A moment bootstrap for the symmetric periodic Anderson model on the honeycomb lattice at n = 2

Spin-½ electrons move on an infinite two-dimensional lattice with sites A and B in each cell. Each site i also has a second orbital, labelled i′. Each cell's bonds, with the far end's cell offset in brackets, are A–B, B–A(1,0), B–A(0,1). Each site has three bonds.

  H = −Σ_bonds t T_ij + Σ_sites [(U₂/2) q_i′² − v T_ii′],

with T_ij = Σ_σ (c†_iσ c_jσ + h.c.) and q_i = n_i − 1. Here t = 1, U₂ = 4 and v = 0.75. There are n = 2 electrons per site, or 4 per cell, and e is the ground-state energy per site. Which families of operators raise the lower bound on e most?

Bounds on e are rounded outwards (lower ones down, upper ones up). Gaps and percentages come from the rounded bounds.

For any operators O_a, the matrix ⟨O_a† O_b⟩ is positive semidefinite. The expectation values (moments) of a ground state averaged over the symmetries of H, particle–hole included, obey this. So the least energy of all symmetric moments that do, and that have the given density, is a lower bound, which a sum of squares certifies. Sites are named by position, so B10 is site B of cell (1,0). The equations of motion
  [c↑(A11), H] = −[c↑(B01) + c↑(B10) + c↑(B11)] − 0.75 c↑(A11′),
  [c↑(A00′), H] = −0.75 c↑(A00) + 4(n↓(A00′) − ½) c↑(A00′)
suggest which O to try.

Positive density matrices on single bonds, kept throughout, give e ≥ −3.12415. At that optimum the amplitudes g = ⟨c†_i↑ c_j↑⟩ around the unprimed orbital of a site, with j = i′ included, have Σg² = 3 × 0.4854² + 0.0906² ≈ 0.715, above Pauli's limit ⟨n↑⟩(1 − ⟨n↑⟩) = 0.500 × 0.500 ≈ 0.250. Operators are taken from windows: those of radius 0 and 1, counted in bonds, around the sites A00 B00 A01 hold 3 and 8 sites. Taking as O every c_i and c†_i in the largest window gives −2.00160. That optimum has Σg² = 3 × 0.242² + 0.229² ≈ 0.228. The orbital is empty, spin up, spin down or doubly occupied with probabilities 0.112, 0.388, 0.388 and 0.112, for which Cauchy–Schwarz allows 0.388(√0.112 + √0.112)² ≈ 0.174, so no state has these moments. Adding all on-site c†cc gives −1.83772.

Upper bounds come from trial states. Uncorrelated sites, filled at random so as to minimize just the on-site terms, have energy about −0.80278. A Hartree–Fock state (local spins up to 0.47 per orbital, hardly any net spin) gives e ≤ −1.75841. Separate strips holding 13/15 of the bonds, in matrix-product states of bond dimension 50, give e ≤ −1.63115. A gap is the distance from a lower bound to −1.75841, relative to the energy −0.80278 + 1.75841 = 0.95563 gained over the uncorrelated sites.

Each round now tries every remaining family and keeps the best. One-site operators fill the window of radius 1, and the others that of radius 0, which has 2 bonds. Here a pair i, j is a bond; a triple i, j, k is any three connected sites; l is two bonds from i; b_iσ = (2n_i,−σ − 1)c_iσ; S is the spin. Adjoints and all spin components are included, and an index may be primed. A ground state also has ⟨[H, O]⟩ = 0, which is tried for number-conserving O of low degree whose equation needs no new moments. Each entry is the rise of the rounded lower bound, in percent of the distance 0.07931 from −1.83772 to the upper bound, and 0 stands for anything under 0.05.
family | new moments at first | round 1 | round 2 | round 3
{n_i, n_i², S_i S_i′, c†_i c_i′, S_i, c†_i c_j} | 209 | 0 | 0 | 0
{c_i c_i, c_i c_j} | 62 | 0 | 0 | 0
q_i c_j | 137 | 0 | 0 | 0.1
S_i c_j | 167 | 0.9 | 0.6 | kept
c†_i c_j c_j | 139 | 0 | 0 | 0.1
S_i S_j | 16 | 0 | 0 | 0
q_i q_j | 12 | 0 | 0 | 0
S_i b_j | 167 | 0.1 | 0.4 | 0.4
q_i b_j | 137 | 0.1 | 0.1 | 0.1
c†_i c_j c_k | 843 | 0 | 0 | 0.1
c_i c_j c_k | 52 | 0 | 0 | 0
q_i c_l | 138 | 0 | 0 | 0
⟨[H, O]⟩ = 0 | 0 | 1.6 | kept | kept

In the ladder each row adds to those above it. The last columns are some uncertified means at one optimum. Sums and limits use their unrounded values.
added | moments | largest matrix | seconds for this solve alone | lower bound | gap | q_i′² | T_ii′ | T_ij | Σg² | its Cauchy–Schwarz limit
bonds only | 282 | 36 | 0.2 | −3.12415 | 143% | 0.030 | 0.362 | 1.942 | 0.715 | 0.250
c_i | 290 | 36 | 0.3 | −2.00160 | 25% | 0.068 | 0.916 | 0.967 | 0.228 | 0.174
on-site c†cc | 450 | 80 | 0.5 | −1.83772 | 8.3% | 0.070 | 0.623 | 1.007 | 0.214 | 0.250
⟨[H, O]⟩ = 0 | 450 | 80 | 0.5 | −1.83647 | 8.2% | 0.069 | 0.616 | 1.008 | 0.214 | 0.250
S_i c_j | 617 | 96 | 0.7 | −1.83603 | 8.1% | 0.070 | 0.619 | 1.007 | 0.214 | 0.250
S_i b_j | 799 | 112 | 0.9 | −1.83571 | 8.1% | 0.069 | 0.619 | 1.007 | 0.214 | 0.250
A spin with three neighbours has Σ_j S_i·S_j ≥ −1.25. In the row 'bonds only', the unprimed orbital of a site holds a spin with probability 0.502, which allows −0.628, yet the sum is −1.063. The later rows respect this to 0.01 on that orbital.

From the bound −1.83571 after round 3, leaving out c_i costs 0.48407; on-site c†cc costs 0.08728; ⟨[H, O]⟩ = 0 costs 0.00068; S_i c_j costs 0.00043; S_i b_j costs 0.00032.

The gap 0.07730 of the best bound splits among the terms of H by the difference of their uncertified means:
term | coefficient per site | mean in the bound | in the best trial state | part of the gap
q_i′² | 2 | 0.0695 | 0.0647 | −0.010
T_ii′ | −0.75 | 0.6192 | 0.5389 | 0.060
T_ij | −1.5 | 1.0068 | 0.9891 | 0.027

Result: −1.83571 ≤ e ≤ −1.75841, a gap of 8.1%.